Temple's bound for He₂H₇¹⁰⁺ as a piece of the honeycomb lattice

Nuclei 1–9, of charges 1, 1, 1, 2, 2, 1, 1, 1, 1, are fixed in the xy plane at (0,2), (0,4), (2,0), (2,2), (2,4), (2,6), (3,1), (3,3) and (3,5), with x in units of 0.4 and y in units of 0.4√3. An electron in ℝ³, at distances r₁, …, r₉ from them, has H = −½Δ − 1/r₁ − 1/r₂ − 1/r₃ − 2/r₄ − 2/r₅ − 1/r₆ − 1/r₇ − 1/r₈ − 1/r₉ in atomic units. We enclose its ground energy E from a trial function's mean ⟨H⟩ and variance σ².

Bounds are rounded outwards (lower ones down, upper ones up), and gaps come from the printed numbers. Each basis's ⟨H⟩ and Eckart's numerator are rounded up, and ρ and Eckart's denominator down.

The point group C₂v makes the sites within {1,2}, {3,6}, {4,5} and {7,9} equivalent. The distances, which the sums use unrounded, are
site | to 1,2 | to 3,6 | to 4,5 | to 7,9 | to 8 | others' charge/distance, summed | ⟨H⟩ in its 1s orbital
1 | 1.39 | 1.6, 2.88 | 0.8, 1.6 | 1.39, 2.4 | 1.39 | 7.30 | −6.36
3 | 1.6, 2.88 | 4.16 | 1.39, 2.77 | 0.8, 3.49 | 2.12 | 5.39 | −5.11
4 | 0.8, 1.6 | 1.39, 2.77 | 1.39 | 0.8, 2.12 | 0.8 | 7.37 | −8.94
7 | 1.39, 2.4 | 0.8, 3.49 | 0.8, 2.12 | 2.77 | 1.39 | 7.20 | −6.06
8 | 1.39 (×2) | 2.12 (×2) | 0.8 (×2) | 1.39 (×2) | – | 8.83 | −7.04

The ground state has no node, so the group leaves it unchanged, and all trial functions below are invariant too. If ρ is at most the next level of that symmetry, then ⟨(H−E)(H−ρ)⟩ ≥ 0, so E ≥ ⟨H⟩ − σ²/(ρ − ⟨H⟩) once ⟨H⟩ < ρ. Birman–Schwinger with N Sturmian shells on each of the 9 sites and a bounded tail certifies these floors under the first three such levels:
N | lowest | second | third | time
2 | −13.1 | −10.2 | −9.88 | 20 ms
4 | −10.1 | −7.02 | −6.93 | 30 ms
6 | −9.73 | −6.65 | −6.50 | 70 ms
8 | −9.66 | −6.61 | −6.40 | 0.3 s
11 | −9.636 | −6.590 | −6.366 | 2.5 s
So take ρ = −6.59.

As a first trial function u, add up
−e^(−0.6rᵢ²) + 2e^(−5rᵢ²) for i = 1,2;
5e^(−0.6rᵢ²) + 10e^(−5rᵢ²) for i = 4,5;
−2e^(−0.6rᵢ²) + e^(−5rᵢ²) for i = 7,9;
−2e^(−0.6r₈²) + 6e^(−5r₈²).
With T = −½Δ and V = T − H, normalized u has ⟨T⟩ = 2.74, ⟨V⟩ = 12.03, ‖Tu‖² = 22.63, 2⟨Tu,Vu⟩ = 89.86 and ⟨V²⟩ = 163.09. So ⟨H⟩ is in [−9.29, −9.28] and σ² = ‖Hu‖² − ⟨H⟩² ≈ 22.63 − 89.86 + 163.09 − 86.28, from unrounded integrals, is at most 9.59, which gives E ≥ −9.29 − 9.59/2.69 ≥ −12.9.

Now give each site Gaussians with exponents 0.12×2.5ʲ, j = 0–31 for s, 1–10 for p, 1–6 for d and 2–4 for f, and keep their combinations of that symmetry; the interval integrals take 33 s. Temple uses the Ritz vector, and Lehmann's bound is Temple's maximized over the basis, which grows in j or in angular momentum, whichever gives the smaller σ². The split is the percentage of σ² within 0.05 of a site, from 0.05 to 0.5, and beyond 0.5 (uncertified).
basis | size | ⟨H⟩ | σ² ≤ | split | Temple | Lehmann | its gap/(−E)
s, j≤3 | 20 | −9.398 | 6.56 | 36/53/11 | −11.74 | −11.23 | 19%
s, j≤6 | 35 | −9.571 | 3.78 | 78/17/5 | −10.84 | −10.55 | 10%
s, j≤10 | 55 | −9.576 | 1.02 | 65/18/17 | −9.92 | −9.88 | 3.2%
s, j≤15 | 80 | −9.576 | 0.431 | 17/42/41 | −9.73 | −9.69 | 1.2%
sp, j≤15 | 170 | −9.6196 | 0.101 | 68/15/17 | −9.653 | −9.650 | 0.32%
sp, j≤20 | 195 | −9.6196 | 0.0402 | 20/38/42 | −9.633 | −9.630 | 0.11%
spd, j≤20 | 279 | −9.62113 | 0.00820 | 84/8/8 | −9.6239 | −9.6237 | 0.027%
spd, j≤25 | 304 | −9.621134 | 0.00204 | 36/34/30 | −9.62181 | −9.62170 | 0.0059%
spdf, j≤25 | 358 | −9.621155 | 0.00112 | 63/22/15 | −9.62153 | −9.62151 | 0.0037%
spdf, j≤31 | 388 | −9.621155 | 0.000467 | 12/53/35 | −9.62131 | −9.62130 | 0.0015%
In the last row Temple's bound is 0.000467/3.03 ≈ 0.00015 under ⟨H⟩, and beats the Sturmian floor −9.636.

Raising the top exponent from 1.1×10⁷ to 1.1×10⁹ divides σ² by 4.0 and lifts Temple's bound by 0.0021, while the unrounded ⟨H⟩ moves by less than 10⁻⁹. A missing cusp costs variance in proportion to (charge × ψ)² at the site. The best ψ has |ψ| = 0.31 at {1,2}, |ψ| = 0.045 at {3,6}, |ψ| = 1.2 at {4,5}, |ψ| = 0.23 at {7,9} and |ψ| = 0.74 at {8}, which, counting every site, predicts shares of 2%, <1%, 93%, 1% and 4%; within 0.05 of the sites, the row spd, j≤20 has 2%, <1%, 93%, 1% and 4%.

Leaving out some of the 388 functions moves the two unrounded bounds as follows:
left out | ⟨H⟩ rises by | Lehmann falls by
j>10 | 2.1×10⁻⁵ | 0.19
exponents up to 0.3 | 3.9×10⁻⁶ | 1.5×10⁻⁵
p | 0.00064 | 0.0069
d | 0.00026 | 0.0028
f | 2.1×10⁻⁵ | 0.00019
those on {1,2} | 0.0023 | 0.0021
those on {3,6} | 5.1×10⁻⁵ | 0.00073
those on {4,5} | 0.11 | 0.98
those on {7,9} | 0.0013 | 0.0058
those on {8} | 0.0062 | 0.0079

The second level's floor from N = 2, −10.2, is under E itself and can't serve as ρ. With ρ = −7.02 from N = 4, Temple's last gap would be 0.00018 in place of 0.00015. Ignoring symmetry, ρ couldn't exceed the first excited level, about −8.52 (uncertified), which would widen the gap at least 2.7-fold. Lehmann's method with two levels under ρ = −6.37 gives E ≥ −9.62129. Its floor for the second level of this symmetry, with the second Ritz value, puts that level in [−6.58549, −6.58451], which is [3.0356, 3.0368] above E. By Eckart's inequality, at most (⟨H⟩ − E)/(ρ − E) ≤ 0.00014/3.03 ≤ 4.7×10⁻⁵ of the last Ritz vector's squared norm lies outside the true state. Altogether −9.62129 ≤ E ≤ −9.621155.